Masses 1, 1, 2 and 4 with charges 1, 3, 1 and 2 in a 3D trap, at coupling 0.2

In the 3D continuum (ħ = 1), with no exchange symmetry imposed,
H = p₁²/2 + p₂²/2 + p₃²/4 + p₄²/8 + r₁²/2 + 3r₂²/2 + r₃²/2 + r₄² + 0.6/r₁₂ + 0.2/r₁₃ + 0.4/r₁₄ + 0.6/r₂₃ + 1.2/r₂₄ + 0.4/r₃₄.
Bound the lowest energy E.

Final and intermediate bounds are rounded outwards (lower ones down, upper ones up), with their coefficients rounded in the safe direction. Gaps come from the printed bounds.

1. No repulsion. Dropping the positive repulsion leaves independent oscillators, so E ≥ (3/2)(1 + √3 + √2/2 + √2/2) ≥ 6.219.

2. Tangents. By convexity in r², g/r ≥ 3g/(2d) − gr²/(2d³):
d = 1.7: 0.6/r₁₂ ≥ 0.5294 − 0.123r₁₂²/2
d = 2: 0.2/r₁₃ ≥ 0.15 − 0.025r₁₃²/2
d = 1.6: 0.4/r₁₄ ≥ 0.375 − 0.098r₁₄²/2
d = 1.6: 0.6/r₂₃ ≥ 0.5625 − 0.147r₂₃²/2
d = 1.4: 1.2/r₂₄ ≥ 1.2857 − 0.438r₂₄²/2
d = 1.4: 0.4/r₃₄ ≥ 0.4285 − 0.146r₃₄²/2
The potential is then at least 3.3311 + Σ Kᵢⱼrᵢ·rⱼ/2, with K = [0.754, 0.123, 0.025, 0.098; 0.123, 2.292, 0.147, 0.438; 0.025, 0.147, 0.682, 0.146; 0.098, 0.438, 0.146, 1.318].

3. A sum of squares. For symmetric B and the mass matrix M, Σ ‖(∇ⱼ + (Br)ⱼ)ψ‖²/(2mⱼ) ≥ 0 says that the kinetic energy plus r·BM⁻¹Br/2 is at least (3/2)Σ Bᵢᵢ/mᵢ. B = [0.86, 0.05, 0.01, 0.06; 0.05, 1.5, 0.07, 0.21; 0.01, 0.07, 1.14, 0.12; 0.06, 0.21, 0.12, 2.23] leaves
K − BM⁻¹B = [0.01095, 0.0015, 0.0054, 0.00185; 0.0015, 0.026025, −0.0047, −0.001275; 0.0054, −0.0047, 0.0236, −0.0046; 0.00185, −0.001275, −0.0046, 0.019875],
which is diagonally dominant, hence nonnegative. Dropping it, E ≥ 3.3311 + (3/2)(0.86 + 1.5 + 1.14/2 + 2.23/4) ≥ 8.562.

4. A Gaussian trial state. In exp(−r·Cr/20), ⟨pᵢ²⟩ = 0.15Cᵢᵢ, and each Cartesian component has the covariance 5C⁻¹. A component of rᵢⱼ has the variance σ² = 5(C⁻¹ᵢᵢ + C⁻¹ⱼⱼ − 2C⁻¹ᵢⱼ), and ⟨1/rᵢⱼ⟩ = √(2/π)/σ. Take C = [8, 1, 0, 1; 1, 14, 1, 3; 0, 1, 11, 1; 1, 3, 1, 21], whose leading minors are 8, 111, 1213, 24529, with C⁻¹ = [3106, −198, 29, −121; −198, 1829, −144, −245; 29, −144, 2251, −88; −121, −245, −88, 1213]/24529.
Kinetic energy: 0.075(8 + 14 + 11/2 + 21/4) ≤ 2.4563
Trap: (15/2)(3106 + 3·1829 + 2251 + 2·1213)/24529 ≤ 4.0575
Repulsion: √(9811.6/π)·(0.6/√5331 + 0.2/√5299 + 0.4/√4561 + 0.6/√4368 + 1.2/√3532 + 0.4/√3640) ≤ 2.9501
So E ≤ 2.4563 + 4.0575 + 2.9501 ≤ 9.464.

Result: 8.562 ≤ E ≤ 9.464. The gap is 27.8% of the trial energy's rise above step 1, 3.245.

Second case. With no exchange symmetry imposed,
H = p₁²/2 + p₂²/2 + p₃²/4 + p₄²/8 + r₁²/2 + 3r₂²/2 + r₃²/2 + r₄² + 1.5/r₁₂ + 0.5/r₁₃ + 1/r₁₄ + 1.5/r₂₃ + 3/r₂₄ + 1/r₃₄.

1. No repulsion. As in the last case.

2. Tangents. By convexity in r², g/r ≥ 3g/(2d) − gr²/(2d³):
d = 2: 1.5/r₁₂ ≥ 1.125 − 0.188r₁₂²/2
d = 2: 0.5/r₁₃ ≥ 0.375 − 0.063r₁₃²/2
d = 2: 1/r₁₄ ≥ 0.75 − 0.125r₁₄²/2
d = 1.8: 1.5/r₂₃ ≥ 1.25 − 0.258r₂₃²/2
d = 1.6: 3/r₂₄ ≥ 2.8125 − 0.733r₂₄²/2
d = 1.7: 1/r₃₄ ≥ 0.8823 − 0.204r₃₄²/2
The potential is then at least 7.1948 + Σ Kᵢⱼrᵢ·rⱼ/2, with K = [0.624, 0.188, 0.063, 0.125; 0.188, 1.821, 0.258, 0.733; 0.063, 0.258, 0.475, 0.204; 0.125, 0.733, 0.204, 0.938].

3. A sum of squares. B = [0.77, 0.08, 0.04, 0.07; 0.08, 1.32, 0.13, 0.41; 0.04, 0.13, 0.93, 0.16; 0.07, 0.41, 0.16, 1.72] leaves
K − BM⁻¹B = [0.022675, 0.011025, 0.0004, 0.005; 0.011025, 0.021725, 0.00635, −0.0005; 0.0004, 0.00635, 0.01765, 0.0047; 0.005, −0.0005, 0.0047, 0.0126],
which is diagonally dominant, hence nonnegative. Dropping it, E ≥ 7.1948 + (3/2)(0.77 + 1.32 + 0.93/2 + 1.72/4) ≥ 11.672.

4. A Gaussian trial state. Take C = [7, 1, 0, 1; 1, 13, 2, 4; 0, 2, 8, 2; 1, 4, 2, 15], whose leading minors are 7, 90, 692, 9304, with C⁻¹ = [1352, −88, 40, −72; −88, 804, −154, −188; 40, −154, 1233, −126; −72, −188, −126, 692]/9304.
Kinetic energy: 0.075(7 + 13 + 8/2 + 15/4) ≤ 2.0813
Trap: (15/2)(1352 + 3·804 + 1233 + 2·692)/9304 ≤ 5.1438
Repulsion: √(3721.6/π)·(1.5/√2332 + 0.5/√2505 + 1/√2188 + 1.5/√2345 + 3/√1872 + 1/√2177) ≤ 6.3391
So E ≤ 2.0813 + 5.1438 + 6.3391 ≤ 13.565.

Result: 11.672 ≤ E ≤ 13.565. The gap is 25.8% of the trial energy's rise above step 1, 7.346.

Third case. With no exchange symmetry imposed,
H = p₁²/2 + p₂²/2 + p₃²/4 + p₄²/8 + r₁²/2 + 3r₂²/2 + r₃²/2 + r₄² + 3/r₁₂ + 1/r₁₃ + 2/r₁₄ + 3/r₂₃ + 6/r₂₄ + 2/r₃₄.

1. No repulsion. Dropping the positive repulsion leaves independent oscillators, so E ≥ (3/2)(1 + √3 + √2/2 + √2/2) ≥ 6.21.

2. Tangents. By convexity in r², g/r ≥ 3g/(2d) − gr²/(2d³):
d = 2.2: 3/r₁₂ ≥ 2.045 − 0.282r₁₂²/2
d = 2: 1/r₁₃ ≥ 0.75 − 0.125r₁₃²/2
d = 2: 2/r₁₄ ≥ 1.5 − 0.25r₁₄²/2
d = 2: 3/r₂₃ ≥ 2.25 − 0.375r₂₃²/2
d = 2: 6/r₂₄ ≥ 4.5 − 0.75r₂₄²/2
d = 2: 2/r₃₄ ≥ 1.5 − 0.25r₃₄²/2
The potential is then at least 12.545 + Σ Kᵢⱼrᵢ·rⱼ/2, with K = [0.343, 0.282, 0.125, 0.25; 0.282, 1.593, 0.375, 0.75; 0.125, 0.375, 0.25, 0.25; 0.25, 0.75, 0.25, 0.75].

3. A sum of squares. B = [0.54, 0.14, 0.1, 0.2; 0.14, 1.21, 0.23, 0.45; 0.1, 0.23, 0.56, 0.21; 0.2, 0.45, 0.21, 1.37] leaves
K − BM⁻¹B = [0.0168, 0.003, 0.0003, 0; 0.003, 0.032225, −0.005325, −0.000775; 0.0003, −0.005325, 0.019275, −0.004225; 0, −0.000775, −0.004225, 0.016225],
which is diagonally dominant, hence nonnegative. Dropping it, E ≥ 12.545 + (3/2)(0.54 + 1.21 + 0.56/2 + 1.37/4) ≥ 16.10.

4. A Gaussian trial state. Take C = [5, 2, 1, 2; 2, 12, 2, 5; 1, 2, 6, 2; 2, 5, 2, 12], whose leading minors are 5, 56, 312, 2947, with C⁻¹ = [658, −70, −63, −70; −70, 312, −56, −109; −63, −56, 539, −56; −70, −109, −56, 312]/2947.
Kinetic energy: 0.075(5 + 12 + 6/2 + 12/4) = 1.725
Trap: (15/2)(658 + 3·312 + 539 + 2·312)/2947 ≤ 7.017
Repulsion: √(1178.8/π)·(3/√1110 + 1/√1323 + 2/√1110 + 3/√963 + 6/√842 + 2/√963) ≤ 10.567
So E ≤ 1.725 + 7.017 + 10.567 ≤ 19.31.

Result: 16.10 ≤ E ≤ 19.31. The gap is 24.5% of the trial energy's rise above step 1, 13.1.